Spin- and valley-polarized electrons in graphene's n = 1 Landau level at ν = 2/5 with Coulomb repulsion: bounds in the thermodynamic limit

Spin- and valley-polarized electrons are restricted to graphene's n = 1 Landau level of the infinite plane, at filling ν = 2/5. In units of the magnetic length ℓ and e²/ℓ, the potential's Fourier transform is 2πf(q)/q with f = 1, the level's form factor is F(q) exp(−q²/4) with F = 1 − (1/4) q², and a uniform background cancels the q = 0 term. Bound e, the least energy per particle of a translation-invariant state.

Bounds are rounded outwards (lower ones down, upper ones up). Gaps come from the printed numbers.

A full level has the exchange energy −X, with X = ½∫ f F² exp(−q²/2) dq ≈ 0.43083 (rounded up), and uniform Hartree–Fock has e₀ = −νX ≈ −0.1723. Fourier components b_G of the local filling add Σ b_G² U(G)/(2ν), where U is the direct minus the exchange potential. These periodic states (the crystals are triangular), averaged over translations, bound e from above. Each shows its first shells with |b_G| > 0.002, with U at the unrounded G, and r collects the other shells and the rounding.
Stripes of wave number 1.5, G ≈ 1.50, 3.00, 4.50: e₀ + (5/4)·[2·0.303²·(−0.628) + 2·0.094²·(−0.388) + 2·0.062²·(−0.237) + r] ≤ −0.330, with r ≈ −0.0025.
Electron crystal, G ≈ 1.70, 2.95, 3.41: e₀ + (5/4)·[6·0.193²·(−0.623) + 6·0.048²·(−0.396) + 6·0.018²·(−0.332) + r] ≤ −0.3544, with r ≈ −0.00033.
Two-electron bubbles, G ≈ 1.20, 2.09, 2.41: e₀ + (5/4)·[6·0.177²·(−0.557) + 6·0.012²·(−0.562) + 6·0.042²·(−0.496) + r] ≤ −0.327, with r ≈ −0.014.
Three-electron bubbles, G ≈ 0.98, 1.70, 1.97: e₀ + (5/4)·[6·0.174²·(−0.398) + 6·0.019²·(−0.623) + 6·0.047²·(−0.585) + r] ≤ −0.292, with r ≈ −0.015.

The pair projector on relative angular momentum m has the Fourier transform 4π L_m(q²) exp(−q²/2), with Laguerre's L_m. A positive-definite interaction costs at least its Hartree energy less its self-energy, which for that projector is ν − (−1)^m per particle. Pairs with even m don't occur, so their energies can be changed freely, and the others can be lowered. So add any pair energies w_m with w_m ≤ 0 for odd m and P(q) = f F² + 2q Σ w_m L_m(q²) ≥ 0 for q ≥ 0. Then e ≥ −X − (3/5) Σ_even w_m + (7/5) Σ_odd w_m.
With w₀, …, w₂ = −0.063, −0.024, 0, Σ w_m L_m(x) = −0.087 + 0.024 x, at x = q². An exact root count shows P ≥ 0, with a local minimum of 0.0022 at q ≈ 1.82. So e ≥ −0.43083 + (−3/5)·(−0.063) + (7/5)·(−0.024) ≥ −0.4267.
With w₀, …, w₄ = −0.1635, −0.0646, −0.0256, 0, 0.0026, Σ w_m L_m(x) = −0.2511 + 0.1054 x − 0.01 x²/2! − 0.0104 x³/3! + 0.0026 x⁴/4!, at x = q². An exact root count shows P ≥ 0, with local minima of 0.00028 at q ≈ 1.72 and 0.00054 at q ≈ 3.00. So e ≥ −0.43083 + (−3/5)·(−0.1865) + (7/5)·(−0.0646) ≥ −0.4094.

The table gives the best such bound, with w_m to six places, as more m are used, so its rows are separate certificates that can beat the more coarsely rounded working above. It also describes the dual optimum (uncertified): the rings where P = 0, which carry all its structure factor, and its pairs per particle in each channel, which would be 4/5 without correlations.
m ≤ | e ≥ | gap | first rings, q | pairs, m = 1, 3, … | time
0 | −0.4309 | 42% | – | – | 30 ms
2 | −0.4263 | 39% | 1.82 | 0 | 80 ms
4 | −0.4094 | 30% | 1.71, 3.01 | 0, 0.89 | 0.2 s
6 | −0.4094 | 30% | 1.72, 3.01 | 0, 0.89, 2.73 | 0.2 s
8 | −0.4094 | 30% | 1.71, 3.01 | 0, 0.89, 2.69, 0 | 0.2 s
12 | −0.4081 | 29% | 1.68, 2.50, 3.17 | 0, 1.02, 2.16, 0.08 | 0.3 s
20 | −0.4081 | 29% | 1.68, 2.49, 3.17 | 0, 1.02, 2.16, 0.07 | 0.3 s
32 | −0.4080 | 29% | 1.67, 2.33, 2.75 | 0, 1.03, 2.12, 0.09 | 0.7 s
So −0.4080 ≤ e ≤ −0.3544, with the lower bound from the row m ≤ 32, whose own certificate isn't printed. Gaps are shares of e₀ − (−0.3544) = 0.1821, and include the trial state's error.

Other fillings, with m ≤ 20:
ν | e ≥ | e ≤ | best state tried
1/6 | −0.2992 | −0.2868 | electron crystal
1/4 | −0.3525 | −0.3263 | electron crystal
1/3 | −0.3890 | −0.3462 | electron crystal
1/2 | −0.4262 | −0.3613 | electron crystal